Which operators carry a lower bound: 4 electrons in 4 orbitals of serine with its C5–O6 bond stretched to 1.60 Å

Serine (C₃H₇NO₃, SMILES OCC(N)C(=O)O, with its heavy atoms numbered from the left), with its C5–O6 bond stretched from 1.20 to 1.60 Å. Bond lengths in Å: C5–O7 1.33. We keep 4 electrons in 4 atom-centred combinations of RHF/6-31G orbitals, and freeze the other 52. They are 1 = sp(C5→O7), 2 = sp(O7→C5), 3 = p(O6), 4 = p(C5).

Let a_p and b_p remove an up and a down electron from orbital p, and E_pq = a_p†a_q + b_p†b_q. Then H = Σ h_pq E_pq + ½ Σ (pq|rs) (E_pq E_rs − δ_qr E_ps) is defined by these rounded integrals, with h_pq = h_qp and (pq|rs) = (qp|rs) = (rs|pq). Any others are set to zero. That can drop small repulsion integrals, apart from their mean field, which we add to h. With that and the rounding, this H is only a model of the active space. Energies are in millihartree.
h11 = −1711, h22 = −2070, h33 = −1579, h44 = −1511, h12 = −597, h13 = −1, h14 = −3, h24 = 1, h34 = −51
(11|11) = 792, (11|22) = 553, (11|33) = 293, (11|44) = 599, (22|22) = 1048, (22|33) = 224, (22|44) = 446, (33|33) = 763, (33|44) = 294, (44|44) = 590
(12|12) = 17, (14|14) = 50, (24|24) = 8, (34|34) = 3
(11|12) = 36, (11|34) = −15, (22|12) = 14, (22|34) = −19, (33|12) = −5, (33|34) = −6, (44|12) = 6, (44|34) = −11
(13|14) = −3, (14|24) = −2, (23|24) = −2

E₀ is the lowest energy of this finite-basis H for 4 electrons with total spin 0. ⟨H⟩ is linear in the moments γ_pq = ⟨E_pq⟩ and Γ(pq|rs) = ⟨E_pq E_rs⟩ − δ_qr γ_ps, the spin-free one- and two-electron reduced density matrices (RDMs). As H is real, we can take the state to be real, with γ_pq = γ_qp and Γ(pq|rs) = Γ(rs|pq) = Γ(qp|sr). Minimizing ⟨H⟩ over all values of the moments that meet a chosen set of necessary conditions is a semidefinite program, and gives a lower bound (the variational 2-RDM method, or bootstrap).

Our operators are the excitations E_pq, the triplet excitations M_pq = √6 b_p†a_q, the singlet pairs S_pq = b_q a_p + b_p a_q, the triplet pairs T_pq = √6 a_q a_p, the hole pairs S† and T†, and c_p = √2 a_p and c†. The square roots only clear fractions. Averaging a state over all directions of its spin leaves γ and Γ unchanged, so we always do so, for trial states too. Then γ and Γ determine the averages of our operators' products. Normal ordering gives
⟨E_pq†E_rs⟩ = δ_pr γ_qs + Γ(qp|rs)
⟨M_pq†M_rs⟩ = 3δ_pr γ_qs − Γ(qp|rs) − 2Γ(qs|rp)
⟨S_pq†S_rs⟩ = Γ(pr|qs) + Γ(ps|qr)
For holes, add 2δ_pq w_rs + 2δ_rs w_pq − δ_ps w_rq − δ_rq w_ps to each Γ(pq|rs), where w = δ − γ.

The N-representability conditions that we impose are:
- Sum rules, two for the number of electrons and one for the total spin: R = Σ γ_pp − 4, R_pq = Σ_r Γ(pq|rr) − 3γ_pq and V_pq = Σ_r Γ(pr|rq) are zero.
- Box bounds: 0 ≤ γ_pp ≤ 2, 0 ≤ Γ(pp|qq) ≤ 4, and any other γ is within ±1 and Γ within ±2.
- ⟨A†A⟩ ≥ 0 for each single operator A above.
- The square O†O has ⟨O†O⟩ ≥ 0 for every real combination O of the operators in a chosen basis, so that their moment matrix ⟨A†B⟩ is positive semidefinite. It has a block for each type of operator, and the constant 1 counts as type E. Complete blocks give the P (S, T), Q (S†, T†) and G (E, M) conditions.

This H is small enough to diagonalize, so we do that first. To make a trial state, we take the main kets of the exact lowest state, and optimize and round their amplitudes. This trial state, which we don't normalize, gives an upper bound. In its kets, pq creates the singlet pair a_p†b_q† + a_q†b_p†, and pp creates a_p†b_p†.
ψ = 200|22 33⟩ + 173|12 33⟩ + 110|11 33⟩ + 103|22 34⟩ + 87|12 34⟩ + 52|11 34⟩ + 19|22 44⟩ + 15|12 44⟩ + 8|11 44⟩ + 3|14 23⟩ − 3|33 44⟩
Its energy is U ≈ −5705.099, and its correlation energy, counted from the determinant of its most occupied natural orbitals, is 25. The orbitals hold 0.74, 1.26, 1.66 and 0.34 electrons. By the gap we mean U minus the lower bound, and by a gain or loss a rise or fall of the lower bound. We also use E₀ to judge our progress and decide when to stop.

We start with all 73 operators in the basis. The bound is then −5705.801, and the gap is 0.702. Adding the T1 and T2 conditions as well, ⟨O†O + OO†⟩ ≥ 0 for every cubic O, would leave 0.035. The question is which of our operators the bound needs, if we let the gap grow to a limit of about 8.0. Choices are made before rounding, and ties or very near ties are broken arbitrarily. Gains, losses and computed bounds follow from the rounded gaps, so a very small gain or loss shows as zero. Moments, matrix entries, weights and other diagnostics are each rounded from unrounded values, so they can disagree in the last digits, or show as zero when small. Numbers are computed in floating point unless they are called proved. Proved bounds are rounded outwards, and the windows between them come from the printed numbers, as do percentages. By the minimizer we mean the optimal moments, taken near their analytic centre if they aren't unique.

Leaving aside the smallest blocks:
block | operators | gap without it | gap with no other block
E | 17 | 8.96 | 34.7
M | 16 | 2.520 | 23.05
S | 10 | 1.103 | 236.2
S† | 10 | 1.318 | 178.5
T | 6 | 0.702 | 567
T† | 6 | 0.702 | 567

The dual solution is a certificate: it writes ⟨H⟩ as the bound plus nonnegative terms, such as weighted squares. A term's slack is its value in ψ, so the slacks add up to the gap and show where the bound, or ψ, falls short. In a tight certificate, an operator's square can therefore have a large weight only if the operator nearly annihilates ψ. A certificate's split into squares isn't unique, so squares that we quote in different places can come from different splits.

These are some of the certificate's main squares:
weight | operator | slack
604 | E22 + 0.45 E11 − 0.33 E21 − 1.64 + … | 0.06
411 | E11 + 0.58 E21 − 0.31 E12 − 1.21 + … | 0.05
155 | S12† + 0.72 S22† + 0.47 S11† + … | 0.11
122 | M34 − 0.23 M33 + 0.11 M11 + 0.09 M22 + … | 0.08
114 | M11 + 0.59 M22 + 0.56 M21 + 0.38 M33 + … | 0.08
42 | M22 + 0.58 M12 − 0.52 M21 + 0.25 M33 + … | 0.04
18 | M21 − 0.67 M33 + 0.52 M12 − 0.34 M43 + … | 0.06
7.5 | E23 − 0.96 E41 − 0.53 E32 + 0.47 E13 + … | 0.15
The operator E22 − 1.3 E21 takes an electron from the antibonding combination of sp(O7→C5) and sp(C5→O7), φ2 − 1.3φ1 (where φ_p is orbital p), which holds only 0.010 electrons. So its square averages to only 0.037 in ψ, against 2.0 for E22 alone.
The operator E11 − 0.8 E12 takes an electron from the antibonding combination of sp(C5→O7) and sp(O7→C5), φ1 − 0.8φ2, which holds only 0.011 electrons. So its square averages to only 0.035 in ψ, against 0.95 for E11 alone.
The operator S12† + 0.8 S11† puts an electron into the bonding combination of sp(O7→C5) and sp(C5→O7), φ2 + 0.8φ1, which already holds 1.99 electrons. So its square averages to only 0.005 in ψ, against 1.1 for S12† alone.

We first remove the whole of blocks T, T†, c and c†, which leaves a gap of 0.751. We then try removing each operator in turn, and drop E32, E33, M13, M14, M23, M24, M31, M32, M41, M42, M44, S13, S14, S23, S24, S13†, S14†, S23†, S24† and S34†, which add little. That leaves a gap of 0.788. From here we remove one operator at a time. Removing an operator is like adding an infinite ε to its diagonal entry in the moment matrix. As ε grows, the bound falls at the rate Z, the operator's diagonal entry in the certificate's Gram matrix. But Z shrinks as other operators take over, at first over the range r = −Z/(dZ/dε). So Zr is a rough guide to the loss. It is usually too low, and far too low if the others can't take over fully. One extra solve gives Z and r for every operator, from the interior-point solver's Hessian on the central path at a barrier weight of gap/200. The first time, we try every removal by solving again. After that we try the four with the least Zr, five at random, and those that lost least when last tried. We take the one that loses least, and the tables show it with a random sample of the others that we tried.

With 33 operators left, the gap is 0.788. We try 33 removals, and show 8.
operator | Z | r | Zr | loss
E11 | 444 | 0.00063 | 0.28 | 0.335
E12 | 54 | 0.016 | 0.86 | 1.550
E13 | 2.0 | 0.011 | 0.022 | 0.128
E43 | 0.24 | 0.057 | 0.014 | 0.066
S34 | 7.4 | 0.00063 | 0.005 | 0.032
S11† | 32 | 0.00087 | 0.028 | 0.057
S12† | 143 | 0.0015 | 0.21 | 0.208
S33† | 74 | 0.0013 | 0.10 | 0.094
We remove S34, which takes a singlet pair from p(O6) and p(C5).
The new minimizer has Γ(23|24) = 0.015 (0.004 in ψ; coefficient −4 in ⟨H⟩, counting every term with this moment). For A = S34, B = S12, C = S22 and D = S33,
⟨A†A⟩ = Γ(33|44) + Γ(34|43) = 0.667
⟨A†B⟩ = Γ(13|24) + Γ(14|23) = 0.008, ⟨B†B⟩ = Γ(11|22) + Γ(12|21) = 1.064
⟨A†C⟩ = 2Γ(23|24) = 0.031, ⟨B†C⟩ = 2Γ(12|22) = 1.246, ⟨C†C⟩ = 2Γ(22|22) = 1.458
⟨A†D⟩ = 2Γ(33|34) = 1.327, ⟨B†D⟩ = 2Γ(13|23) = 0.000, ⟨C†D⟩ = 2Γ(23|23) = −0.005, ⟨D†D⟩ = 2Γ(33|33) = 2.645
So O = A + 0.8B − 0.7C − 0.5D has ⟨O†O⟩ = −0.033, against 0.0008 in ψ.

With 32 operators left, the gap is 0.820. We try 9 removals, and show 5.
operator | Z | r | Zr | loss
E41 | 2.4 | 0.0028 | 0.007 | 0.266
E42 | 0.88 | 0.012 | 0.011 | 8.12
E43 | 0.29 | 0.069 | 0.020 | 0.074
S22 | 10 | 0.00057 | 0.006 | 0.025
S11† | 33 | 0.00090 | 0.030 | 0.253
We remove S22, which takes a singlet pair from sp(O7→C5).
The new minimizer has Γ(14|24) = −0.019 (−0.006 in ψ; coefficient −4 in ⟨H⟩). For A = S44, B = S12, C = S22 and D = S33,
⟨A†A⟩ = 2Γ(44|44) = 0.021
⟨A†B⟩ = 2Γ(14|24) = −0.0380, ⟨B†B⟩ = Γ(11|22) + Γ(12|21) = 1.065
⟨A†C⟩ = 2Γ(24|24) = −0.0324, ⟨B†C⟩ = 2Γ(12|22) = 1.245, ⟨C†C⟩ = 2Γ(22|22) = 1.457
⟨A†D⟩ = 2Γ(34|34) = 0.229, ⟨B†D⟩ = 2Γ(13|23) = −0.001, ⟨C†D⟩ = 2Γ(23|23) = −0.004, ⟨D†D⟩ = 2Γ(33|33) = 2.65
So O = A + 0.8B − 0.65C − 0.1D has ⟨O†O⟩ = −0.015, against 0.0013 in ψ.

With 31 operators left, the gap is 0.845. We try 14 removals, and show 6.
operator | Z | r | Zr | loss
E12 | 56 | 0.017 | 1.0 | 1.615
E31 | 3.2 | 0.0060 | 0.019 | 0.776
E43 | 0.24 | 0.055 | 0.013 | 0.060
M43 | 9.4 | 0.0084 | 0.079 | 1.787
S11 | 10 | 0.00090 | 0.009 | 0.407
S22† | 53 | 0.0013 | 0.069 | 0.194
We remove E43, which moves an electron from p(O6) to p(C5). That makes M22 matter more: its loss rises from 0.333 to 0.565.

With 30 operators left, the gap is 0.905. We try 15 removals, and show 8.
operator | Z | r | Zr | loss
E41 | 3.2 | 0.0023 | 0.007 | 0.288
M22 | 104 | 0.0012 | 0.12 | 0.565
M33 | 58 | 0.031 | 1.8 | 19.69
M34 | 64 | 0.00063 | 0.040 | 19.67
S11 | 10 | 0.00069 | 0.007 | 0.391
S33 | 0.36 | 0.055 | 0.020 | 0.068
S12† | 148 | 0.0013 | 0.19 | 0.685
S22† | 61 | 0.0014 | 0.085 | 0.213
We remove S33, which takes a singlet pair from p(O6).
The new minimizer has Γ(14|14) = −0.012 (−0.004 in ψ; coefficient 50 in ⟨H⟩). For A = S44, B = S11, C = S12 and D = S33,
⟨A†A⟩ = 2Γ(44|44) = 0.0208
⟨A†B⟩ = 2Γ(14|14) = −0.0235, ⟨B†B⟩ = 2Γ(11|11) = 0.4113
⟨A†C⟩ = 2Γ(14|24) = −0.0321, ⟨B†C⟩ = 2Γ(11|12) = 0.6616, ⟨C†C⟩ = Γ(11|22) + Γ(12|21) = 1.066
⟨A†D⟩ = 2Γ(34|34) = 0.229, ⟨B†D⟩ = 2Γ(13|13) = 0.016, ⟨C†D⟩ = 2Γ(13|23) = −0.018, ⟨D†D⟩ = 2Γ(33|33) = 2.65
So O = A + 0.8B − 0.5C − 0.1D has ⟨O†O⟩ = −0.0079, against 0.00062 in ψ.

With 29 operators left, the gap is 0.973. We try 13 removals, and show 5.
operator | Z | r | Zr | loss
E22 | 472 | 0.0015 | 0.71 | 1.658
E24 | 12 | 0.0091 | 0.11 | 0.347
S12 | 18 | 0.0042 | 0.076 | 0.323
S11† | 52 | 0.0022 | 0.11 | 0.270
S33† | 82 | 0.0017 | 0.14 | 0.232
We remove S33†, which puts a singlet pair into p(O6). That makes the constant matter more: its loss rises from 0.759 to 5.38.
The new minimizer has Γ(13|23) = −0.05 (0.00 in ψ; coefficient 0 in ⟨H⟩). For A = S33†, B = S22† and C = S12†,
⟨A†A⟩ = 4 − 4γ33 + 2Γ(33|33) = 0.02
⟨A†B⟩ = 2Γ(23|23) = 0, ⟨B†B⟩ = 4 − 4γ22 + 2Γ(22|22) = 0.41
⟨A†C⟩ = 2Γ(13|23) = −0.10, ⟨B†C⟩ = −2γ12 + 2Γ(12|22) = −0.66, ⟨C†C⟩ = 2 − γ11 − γ22 + Γ(11|22) + Γ(12|21) = 1.07
So O = A + 0.9B + 0.6C has ⟨O†O⟩ = −0.10, against 0.019 in ψ.

With 28 operators left, the gap is 1.205. We try 18 removals, and show 8.
operator | Z | r | Zr | loss
E12 | 57 | 0.045 | 2.6 | 3.03
E21 | 224 | 0.025 | 5.6 | 4.06
E24 | 12 | 0.017 | 0.20 | 0.696
E31 | 1.0 | 0.010 | 0.010 | 0.808
M11 | 144 | 0.020 | 2.9 | 4.31
S12 | 33 | 0.010 | 0.33 | 0.760
S44 | 0.76 | 0.060 | 0.046 | 0.676
S11† | 32 | 0.0045 | 0.14 | 0.316
We remove S11†, which puts a singlet pair into sp(C5→O7). That makes the constant matter more: its loss rises from 5.38 to 8.22.
The new minimizer has Γ(12|12) = 0.384 (0.390 in ψ; coefficient 17 in ⟨H⟩) and Γ(11|12) = 0.3301 (0.3324 in ψ; coefficient 72 in ⟨H⟩). For A = S12†, B = S22†, C = S11† and D = S44†,
⟨A†A⟩ = 2 − γ11 − γ22 + Γ(11|22) + Γ(12|21) = 1.0666
⟨A†B⟩ = −2γ12 + 2Γ(12|22) = −0.6617, ⟨B†B⟩ = 4 − 4γ22 + 2Γ(22|22) = 0.4140
⟨A†C⟩ = −2γ12 + 2Γ(11|12) = −1.2441, ⟨B†C⟩ = 2Γ(12|12) = 0.7685, ⟨C†C⟩ = 4 − 4γ11 + 2Γ(11|11) = 1.455
⟨A†D⟩ = 2Γ(14|24) = −0.060, ⟨B†D⟩ = 2Γ(24|24) = −0.058, ⟨C†D⟩ = 2Γ(14|14) = −0.040, ⟨D†D⟩ = 4 − 4γ44 + 2Γ(44|44) = 2.65
So O = A + 0.6B + 0.52C + 0.04D has ⟨O†O⟩ = −0.0043, against 0.0027 in ψ.

With 27 operators left, the gap is 1.521. We try 12 removals, and show 8.
operator | Z | r | Zr | loss
E13 | 5.7 | 0.049 | 0.28 | 0.813
E31 | 1.1 | 0.013 | 0.014 | 0.803
E34 | 24 | 0.0090 | 0.22 | 0.635
M12 | 52 | 0.018 | 0.94 | 7.89
S12 | 22 | 0.0088 | 0.19 | 0.658
S44 | 1.0 | 0.081 | 0.081 | 0.632
S12† | 51 | 0.062 | 3.2 | 2.57
S22† | 130 | 0.024 | 3.1 | 2.57
We remove S44, which takes a singlet pair from p(C5).
The new minimizer has Γ(14|14) = −0.038 (−0.004 in ψ; coefficient 50 in ⟨H⟩), Γ(11|11) = 0.203, Γ(11|12) = 0.329, Γ(11|22) = 0.53, Γ(12|21) = 0.53, Γ(14|24) = −0.011 and Γ(44|44) = 0.014. For O = S11 + 0.9 S44 − 0.6 S12,
⟨O†O⟩ = 2Γ(11|11) + 1.62Γ(44|44) + 0.36[Γ(11|22) + Γ(12|21)] + 3.6Γ(14|14) − 2.4Γ(11|12) − 2.16Γ(14|24) = 0.406 + 0.023 + 0.382 − 0.137 − 0.790 + 0.024 = −0.092, against 0.017 in ψ.

With 26 operators left, the gap is 2.153. We try 12 removals, and show 6.
operator | Z | r | Zr | loss
E13 | 5.9 | 0.056 | 0.33 | 2.36
E24 | 16 | 0.027 | 0.43 | 3.36
E34 | 30 | 0.011 | 0.33 | 1.23
M22 | 85 | 0.025 | 2.1 | 2.86
S11 | 36 | 0.0021 | 0.076 | 0.026
S12 | 14 | 0.0054 | 0.076 | 0.026
We remove S11, which takes a singlet pair from sp(C5→O7). That makes E22 matter more: its loss rises from 15.08 to 22.76.
The new minimizer has Γ(11|11) = 0.203 (0.208 in ψ). For A = S11 and B = S12,
⟨A†A⟩ = 2Γ(11|11) = 0.4052
⟨A†B⟩ = 2Γ(11|12) = 0.6592, ⟨B†B⟩ = Γ(11|22) + Γ(12|21) = 1.0678
So O = A − 0.6B has ⟨O†O⟩ = −0.0014, against 0.0010 in ψ.

Next we remove S12, which leaves a gap of 2.179.

With 24 operators left, the gap is 2.179. We try 10 removals, and show 6.
operator | Z | r | Zr | loss
E23 | 15 | 0.043 | 0.65 | 7.74
E31 | 10 | 0.024 | 0.24 | 1.15
E34 | 28 | 0.011 | 0.31 | 1.23
M21 | 38 | 0.046 | 1.7 | 5.51
M33 | 42 | 0.039 | 1.6 | 19.09
S44† | 0.19 | 7.1 | 1.3 | 1.86
We remove E31, which moves an electron from sp(C5→O7) to p(O6). That makes E42 matter more: its loss rises from 13.73 to 22.66.
The new minimizer has Γ(13|24) = 0.26 (0.00 in ψ; coefficient 0 in ⟨H⟩), γ11 = 0.74, γ44 = 0.35, Γ(13|14) = 0.09, Γ(13|31) = −0.60, Γ(14|41) = −0.14, Γ(14|42) = −0.17 and Γ(24|42) = −0.21. For O = E24 − 0.9 E31 + 0.6 E14,
⟨O†O⟩ = [γ44 + Γ(24|42)] + 0.81[γ11 + Γ(13|31)] + 0.36[γ44 + Γ(14|41)] − 1.8Γ(13|24) + 1.2Γ(14|42) − 1.08Γ(13|14) = 0.14 + 0.11 + 0.08 − 0.47 − 0.20 − 0.10 = −0.44, against 0.11 in ψ.

With 23 operators left, the gap is 3.33. We try 10 removals, and show 6.
operator | Z | r | Zr | loss
E24 | 26 | 0.029 | 0.75 | 10.84
E34 | 29 | 0.013 | 0.38 | 0.85
M11 | 105 | 0.022 | 2.3 | 3.34
M21 | 41 | 0.044 | 1.8 | 6.31
M22 | 79 | 0.022 | 1.7 | 2.37
S44† | 0.12 | 8.4 | 1.0 | 1.31
We remove E34, which moves an electron from p(C5) to p(O6). That makes M11 matter more: its loss rises from 3.34 to 12.15.
The new minimizer has γ13 = 0.31 (0.00 in ψ; coefficient −2 in ⟨H⟩) and Γ(14|43) = 0.09 (0.00 in ψ; coefficient 0 in ⟨H⟩). For A = E14, B = E34, C = E13 and D = 1,
⟨A†A⟩ = γ44 + Γ(14|41) = 0.22
⟨A†B⟩ = Γ(14|43) = 0.09, ⟨B†B⟩ = γ44 + Γ(34|43) = 0.69
⟨A†C⟩ = γ34 + Γ(13|41) = 0.46, ⟨B†C⟩ = Γ(13|43) = 0, ⟨C†C⟩ = γ33 + Γ(13|31) = 1.05
⟨A†D⟩ = γ14 = 0.01, ⟨B†D⟩ = γ34 = 0.72, ⟨C†D⟩ = γ13 = 0.31, ⟨D†D⟩ = 1
So O = A − 0.7B − 0.6C + 0.6D has ⟨O†O⟩ = −0.20, against 0.13 in ψ.

With 22 operators left, the gap is 4.18. We try 11 removals, and show 7.
operator | Z | r | Zr | loss
E12 | 55 | 0.070 | 3.9 | 6.32
E23 | 10 | 0.089 | 0.89 | 8.38
E24 | 34 | 0.028 | 1.0 | 10.24
E41 | 39 | 0.053 | 2.1 | 112.4
E44 | 3.4 | 0.56 | 1.9 | 15.13
S22† | 123 | 0.027 | 3.3 | 2.13
S44† | 0.17 | 5.4 | 0.92 | 1.41
We remove S44†, which puts a singlet pair into p(C5). That makes E21 matter more: its loss rises from 8.89 to 14.08.

With 21 operators left, the gap is 5.59. We try 11 removals, and show 7.
operator | Z | r | Zr | loss
E11 | 538 | 0.024 | 13 | 56.2
E13 | 10 | 0.19 | 1.9 | 25.1
E23 | 11 | 0.068 | 0.75 | 8.11
E44 | 3.2 | 0.63 | 2.0 | 14.58
M11 | 101 | 0.041 | 4.1 | 11.33
S12† | 39 | 0.057 | 2.2 | 0.72
S22† | 103 | 0.021 | 2.2 | 0.72
We remove S12†, which puts a singlet pair into sp(C5→O7) and sp(O7→C5). That makes the constant matter more: its loss rises from 34.9 to 181.3.

Next we remove S22†, which leaves a gap of 6.31.

Every removal that we try now would take the gap past our limit, so we stop. A check of all the removals shows that the cheapest, of M22, would raise it to 13.71. We end with these 19 operators, for which the bound is −5711.41 and the gap is 6.31:
Block E: all but E31, E32, E33, E34 and E43
Block M: M11, M12, M21, M22, M33, M34, M43

Losses don't add. Two operators that can stand in for each other lose more together than the sum, and two that need each other lose less. We try a random 40 of the 135 pairs that share an orbital or a block. These are the three that lose most relative to the sum, the two that lose least, and two more at random:
A | B | without A | without B | without both
E12 | M21 | 12.80 | 20.33 | 205.9
E13 | M43 | 25.2 | 28.7 | 115.5
E21 | E24 | 30.0 | 27.1 | 55.2
E23 | M43 | 7.98 | 28.7 | 93.8
E24 | E42 | 27.1 | 35.1 | 42.0
M12 | M21 | 9.80 | 20.33 | 20.33
M22 | M34 | 7.40 | 70.8 | 96.0

For comparison, a greedy search upwards from an empty basis picks these, with the gap after each: M11 and M12 → 529; S11 and S44 → 429; S22 → 380; S34 → 350; M21 and M22 → 290.9; S12† and S22† → 210.1; S12 → 169.1; M34 → 121.4; S33 → 88.2; M33 → 63.8; M43 → 54.8; T13 and T23 → 43.4; T24 → 36.1; T14 → 31.3.

For a proof in whole numbers, we take the conditions that we chose, and leave out operators or split blocks wherever that loses little. We then search for whole numbers near their sum-of-squares certificate for 10⟨H⟩, by lattice reduction and simulated annealing, having found nothing good enough for 2⟨H⟩ or 4⟨H⟩. Each Gram matrix Z below is given by its lower triangle. It is positive semidefinite, since in Gaussian elimination every pivot is positive, and so Σ Z_AB ⟨A†B⟩ ≥ 0.

1: 18622
E22: −10142 7177
E11: −8246 2987 5034
E21: 943 −2394 1293 2187
E14: 97 −42 −42 0 668
E24: −43 17 17 0 443 618
E41: −87 42 42 0 250 73 564
E12: −669 1302 −566 −1100 0 0 0 562
E42: 37 −17 −17 0 −93 40 −399 0 302
E13: −10 0 0 0 −127 0 −30 0 0 92
E23: 0 0 0 0 0 −37 0 0 −20 44 76
E44: −284 −64 325 234 −2 1 2 −114 −1 0 0 36
Pivots: 18622, 1653, 15, 0.66, 578, 133, 196, 0.05, 2.0, 3.6, 0.14, 0.37

M34: 1334
M21: 0 1054
M22: −234 −676 924
M11: −269 426 257 923
M33: −284 7 524 555 574
M12: 10 −395 224 −345 −17 283
M43: −5 −10 255 250 267 0 138
Pivots: 1334, 1054, 449, 177, 1.5, 0.03, 0.006

Single squares, with |O|² = O†O: 532|S33†|²
Sum rules: −9090 R + 1748 R11 − 120 R12 + 996 R22 + 2292 R33 − 338 R34 + 3592 R44 − 53 V11 − 128 V12 − 161 V22 + 2181 V33 + 118 V34 − 679 V44
Subtract the averages of all these from 10⟨H⟩. For example, these coefficients of 10⟨H⟩ split as follows:
γ12: −11940 = −6170 (E) − 6126 (M) + 360 (sum rules) − 4 (remainder)
γ34: −1020 = −328 (E) − 1704 (M) + 1014 (sum rules) − 2 (remainder)
Γ(11|12): 720 = 1454 (E) − 486 (M) − 248 (sum rules)
Γ(11|34): −300 = 38 (M) − 338 (sum rules)
Γ(12|12): 170 = −2200 (E) + 2370 (M)
Γ(12|21): 170 = 2749 (E) − 2365 (M) − 214 (sum rules)
Γ(12|22): 280 = −2184 (E) + 2712 (M) − 248 (sum rules)
Γ(12|33): −100 = 20 (M) − 120 (sum rules)
Γ(22|34): −380 = −42 (M) − 338 (sum rules)
Γ(33|34): −120 = 102 (M) − 220 (sum rules) − 2 (remainder)
The remainder is −57110 − 4γ12 − 2γ34 − 2Γ(33|34) + Γ(44|44), which by the box bounds is at least −57120.
So E₀ ≥ −57120/10. The computed bound was −5711.41, so this shorter proof gives up 0.59.

With the trial state, we have proved −5712.00 ≤ E₀ ≤ −5705.09, a window of 6.91, or 28% of ψ's correlation energy. Our earlier diagonalization gave E₀ ≈ −5705.13, so the lower bound is off by 6.87 and the upper by 0.04.